Proving Temple's hypothesis for ¹Σ⁺, ³Σ⁺ and ³Π in BeH₃⁵⁺ (line, R = 0.8 bohr)

Two electrons move in the continuum around fixed nuclei: H(1), Be, H(2) and H(3) lie on a line in that order, with spacing R, where R = 0.8. In atomic units Ĥ = h₁ + h₂ + 1/r₁₂, with h = −∇²/2 − 1/r_H(1) − 4/r_Be − 1/r_H(2) − 1/r_H(3). Energies omit the nuclear repulsion, 1/0.8 + 2·4/0.8 + 1/1.6 + 4/1.6 + 1/2.4 ≈ 14.792. The point group is C∞v, of whose rotations about the z axis only multiples of 45° are used to sort the states. In each of the sectors ¹Σ⁺ (totally symmetric), ³Σ⁺ and ³Π (transforming like x), the levels are E₀ ≤ E₁ ≤ …, with each multiplet counted once. How much repulsion must a bound on E₁ keep for Temple's inequality to bound E₀?

Bounds are rounded outwards (lower ones and ρ down, upper ones up). Gaps and widths come from the printed numbers, and the gaps are rounded up.

For a normalized ψ of K symmetrized correlated Gaussians, λ = ⟨Ĥ⟩ is an upper bound and r = (Ĥ − λ)ψ is the residual. If λ < ρ ≤ E₁, then (Ĥ − E₀)(Ĥ − ρ) ≥ 0, which gives Temple's E₀ ≥ λ − ‖r‖²/(ρ − λ). Even with half its kinetic energy, h is certified to stay above −21. So with T the electrons' kinetic energy and any s > 0, Ĥ + c ≥ (T + s)/2 for c = 42 + s/2. Dividing the product by Ĥ + c discounts the residual's short wavelengths, and gives the weighted bound E₀ ≥ λ − μ(ρ + c)/(ρ − λ) for a certified μ ≥ 2⟨r|(T + s)⁻¹|r⟩. Both norms are rounded up far enough to cover the rounding of λ.

The states of h below −1.19 are counted by the eigenvalues above 1 of its Birman–Schwinger kernel. Expanding that in 2024 Sturmians, with a bound on the rest, shows that eigenvalue number 31 is at most 0.951, so there are only 30: 10×σ + 6×π + 3×δ + φ. Gaussian orbitals |i⟩ approximate those, and 6×σ + 3×π + δ more, marked °, allow for correlation. Bounds on their residuals prove h ≥ Σ eᵢ|i⟩⟨i| − 1.19(1 − P), where P projects on all 44. These are the main ones used below, with their radius about the centre of charge, their mean inverse distance from each kind of centre (which shows where they sit) and their e:

orbital | √⟨r²⟩ | ⟨1/r_H(1)⟩ | ⟨1/r_Be⟩ | ⟨1/r_H(2)⟩ | ⟨1/r_H(3)⟩ | e
1σ | 0.483 | 1.25 | 4.01 | 1.27 | 0.63 | −11.131
2σ | 1.00 | 0.97 | 1.22 | 1.76 | 1.07 | −5.388
3σ | 1.33 | 1.40 | 1.30 | 0.79 | 0.63 | −4.362
1π | 1.10 | 0.87 | 1.21 | 0.93 | 0.60 | −4.271
4σ | 1.6 | 0.67 | 0.83 | 0.85 | 1.11 | −3.072
2π | 1.7 | 0.65 | 0.69 | 0.74 | 0.67 | −2.614
5σ | 2.0 | 0.62 | 0.69 | 0.91 | 0.66 | −2.597
3π | 2.4 | 0.52 | 0.62 | 0.52 | 0.41 | −2.170
6σ | 2.6 | 0.66 | 0.63 | 0.43 | 0.34 | −2.113
4π | 2.6 | 0.47 | 0.45 | 0.46 | 0.49 | −1.593
5π | 3.4 | 0.38 | 0.40 | 0.42 | 0.39 | −1.477
9σ | 3.6 | 0.36 | 0.40 | 0.47 | 0.38 | −1.466
10σ | 4.4 | 0.38 | 0.37 | 0.28 | 0.23 | −1.255
7π° | 2.0 | 1.13 | 1.05 | 0.68 | 0.50 | −0.452
8π° | 2.0 | 0.64 | 1.00 | 1.28 | 0.71 | −0.318
14σ° | 2.1 | 0.96 | 1.28 | 1.16 | 0.57 | −0.115
16σ° | 0.80 | 1.20 | 5.59 | 1.41 | 0.72 | 5.982

Without repulsion a configuration has its bare energy, the sum of its e. A state with an electron outside P is only known to lie above −11.131 − 1.19 = −12.321, a ceiling on every bound from these orbitals. Bazley's projection restores part of the repulsion: by Cauchy–Schwarz, 1/r₁₂ is at least the operator that is (Q r₁₂ Q)⁻¹ on a set Q of configurations and 0 elsewhere, so that replacement lowers every level. A bound is set either by an eigenvalue of the matrix inside Q or by something left outside. Q starts from the lowest two configurations. Each later step adds the lowest one outside if that holds the bound down, and otherwise the one that gains most at that step. The first few give a certificate: with their bare energies D on a diagonal and a rounded matrix M ≥ Q r₁₂ Q, completing squares in D + M⁻¹ − x leaves as many negative ones as there are eigenvalues below x. That is done with the exact M⁻¹ and shown rounded, without terms under 0.0005, and rounding M and x can leave it a little below the table's row for the same configurations. The conclusions use each table's last row, and not these short certificates. Each table also shows how far below λ the two bounds on E₀ fall with that ρ, rounded up.

¹Σ⁺ has 16·17/2 (σ⊗σ) + 9·10/2 (π⊗π) + 4·5/2 (δ⊗δ) + 1·2/2 (φ⊗φ) = 192 configurations. With K = 256 (28 s), λ = −19.8993641, ‖r‖² = 0.969, s = 10, c = 47 and μ = 1.99×10⁻⁶.

added to Q | its bare energy | ρ set by | ρ | ρ − λ | Temple gap | weighted gap
nothing |  | 1σ 2σ | −16.519 | 3.3803641 | 0.287 | 0.0000180
(1σ)² | −11.131 − 11.131 = −22.262 | 1σ 2σ | −16.519 | 3.3803641 | 0.287 | 0.0000180
1σ 2σ | −11.131 − 5.388 = −16.519 | Q's matrix | −15.540 | 4.3593641 | 0.223 | 0.0000144
1σ 5σ | −11.131 − 2.597 = −13.728 | Q's matrix | −15.513 | 4.3863641 | 0.221 | 0.0000143
1σ 4σ | −11.131 − 3.072 = −14.203 | 1σ 3σ | −15.493 | 4.4063641 | 0.220 | 0.0000143
1σ 3σ | −11.131 − 4.362 = −15.493 | Q's matrix | −15.493 | 4.4063641 | 0.220 | 0.0000143
1σ 9σ | −11.131 − 1.466 = −12.597 | Q's matrix | −15.487 | 4.4123641 | 0.220 | 0.0000143
all 192 |  | Q's matrix | −15.383 | 4.5163641 | 0.215 | 0.0000140

Dropping the repulsion already gives ρ > λ. For the first three, with x = −15.515:

rows of M | rows of M⁻¹, to four decimals | diagonal of D + M⁻¹ − x
0.545  −0.060  −0.026 | 1.8497  0.1177  0.0403 | −4.8973
−0.060  1.031  −0.258 | 0.1177  1.0107  0.1356 | 0.0067
−0.026  −0.258  1.946 | 0.0403  0.1356  0.5324 | 2.3194

The quadratic form is about −4.897(v₁ − 0.024v₂ − 0.008v₃)² + 2.320(v₃ + 0.059v₂)² + 0.0015v₂². Outside Q nothing is below 1σ 3σ at −15.493, so E₁ ≥ −15.515, against the table's −15.513.

³Σ⁺ has 16·15/2 (σ⊗σ) + 9·8/2 (π⊗π) + 4·3/2 (δ⊗δ) = 162 configurations. With K = 256 (34 s), λ = −15.518675, ‖r‖² = 1.06, s = 10, c = 47 and μ = 1.55×10⁻⁵.

added to Q | its bare energy | ρ set by | ρ | ρ − λ | Temple gap | weighted gap
nothing |  | 1σ 3σ | −15.493 | 0.025675 | 41.3 | 0.019021
1σ 2σ | −11.131 − 5.388 = −16.519 | 1σ 3σ | −15.493 | 0.025675 | 41.3 | 0.019021
1σ 3σ | −11.131 − 4.362 = −15.493 | Q's matrix | −14.685 | 0.833675 | 1.28 | 0.000601
1σ 6σ | −11.131 − 2.113 = −13.244 | Q's matrix | −14.663 | 0.855675 | 1.24 | 0.000586
1σ 14σ° | −11.131 − 0.115 = −11.246 | Q's matrix | −14.655 | 0.863675 | 1.23 | 0.000581
1σ 10σ | −11.131 − 1.255 = −12.386 | Q's matrix | −14.643 | 0.875675 | 1.22 | 0.000573
1σ 16σ° | −11.131 + 5.982 = −5.149 | Q's matrix | −14.638 | 0.880675 | 1.21 | 0.000570
all 162 |  | Q's matrix | −14.593 | 0.925675 | 1.15 | 0.000543

Dropping the repulsion already gives ρ > λ. For the first three, with x = −14.664:

rows of M | rows of M⁻¹, to four decimals | diagonal of D + M⁻¹ − x
1.131  −0.092  −0.036 | 0.8907  0.0711  0.0226 | −0.9643
−0.092  1.252  −0.312 | 0.0711  0.8311  0.1091 | 0.0021
−0.036  −0.312  2.400 | 0.0226  0.1091  0.4312 | 1.8512

The quadratic form is about 1.851(v₃ + 0.012v₁ + 0.059v₂)² − 0.965(v₁ − 0.072v₂)² + 0.0007v₂². Outside Q nothing is below 1σ 4σ at −14.203, so E₁ ≥ −14.664, against the table's −14.663.

³Π has 16·9 (σ⊗π) + 9·4 (π⊗δ) + 4·1 (δ⊗φ) = 184 configurations. With K = 256 (55 s), λ = −14.393353, ‖r‖² = 0.954, s = 10, c = 47 and μ = 2.26×10⁻⁵. This ψ also reaches ³Φ, which Bazley's bound puts above −12.321.

added to Q | its bare energy | ρ set by | ρ | ρ − λ | Temple gap | weighted gap
nothing |  | 1σ 2π | −13.745 | 0.648353 | 1.48 | 0.001160
1σ 1π | −11.131 − 4.271 = −15.402 | 1σ 2π | −13.745 | 0.648353 | 1.48 | 0.001160
1σ 2π | −11.131 − 2.614 = −13.745 | 1σ 3π | −13.301 | 1.092353 | 0.874 | 0.000698
1σ 3π | −11.131 − 2.170 = −13.301 | Q's matrix | −13.161 | 1.232353 | 0.775 | 0.000621
1σ 5π | −11.131 − 1.477 = −12.608 | Q's matrix | −13.146 | 1.247353 | 0.765 | 0.000614
1σ 8π° | −11.131 − 0.318 = −11.449 | Q's matrix | −13.137 | 1.256353 | 0.760 | 0.000610
1σ 7π° | −11.131 − 0.452 = −11.583 | Q's matrix | −13.127 | 1.266353 | 0.754 | 0.000605
all 184 |  | Q's matrix | −13.111 | 1.282353 | 0.744 | 0.000598

Dropping the repulsion already gives ρ > λ. For the first three, with x = −13.162:

rows of M | rows of M⁻¹, to four decimals | diagonal of D + M⁻¹ − x
1.128  −0.096  −0.303 | 0.9233  0.0445  0.1228 | −1.3167
−0.096  1.726  0.096 | 0.0445  0.5829  −0.0189 | −0.0001
−0.303  0.096  2.243 | 0.1228  −0.0189  0.4632 | 0.3242

The quadratic form is about −1.317(v₁ − 0.034v₂ − 0.093v₃)² + 0.336(v₃ − 0.044v₂)² + 0.0008v₂². Outside Q nothing is below 1σ 4π at −12.724, so E₁ ≥ −13.162, against the table's −13.161.

Below, E₀ is enclosed by λ and the smallest gap. Separate Ritz calculations bound E₁ from above. The width of E₀'s enclosure is given relative to the ionization energy (the ion's ground energy, from a separate trial function, less this level's upper bound: −11.127 + 19.899 = 8.772 for ¹Σ⁺, −11.127 + 15.518 = 4.391 for ³Σ⁺, −11.127 + 14.393 = 3.266 for ³Π).

sector | leading configurations of E₀ → E₁ (uncertified) | E₀ | width | E₁ | E₁ − E₀
¹Σ⁺ | (1σ)² (98%) → 1σ 2σ (96%) | [−19.8993781, −19.8993641] | 0.00016% | [−15.383, −15.338] | [4.516, 4.562]
³Σ⁺ | 1σ 2σ (98%) → 1σ 3σ (98%) | [−15.519218, −15.518675] | 0.012% | [−14.593, −14.577] | [0.925, 0.943]
³Π | 1σ 1π (98%) → 1σ 2π (96%) | [−14.393951, −14.393353] | 0.018% | [−13.111, −13.093] | [1.282, 1.301]

The second Ritz value of ψ's Gaussians, −15.328 in ¹Σ⁺ and −13.076 in ³Π, is above E₁ and would be a false ρ. The lowest triplet is ³Σ⁺, as the same methods give ³Π ≥ −14.393951, ³Δ ≥ −12.872 and at least −12.321 in every other sector.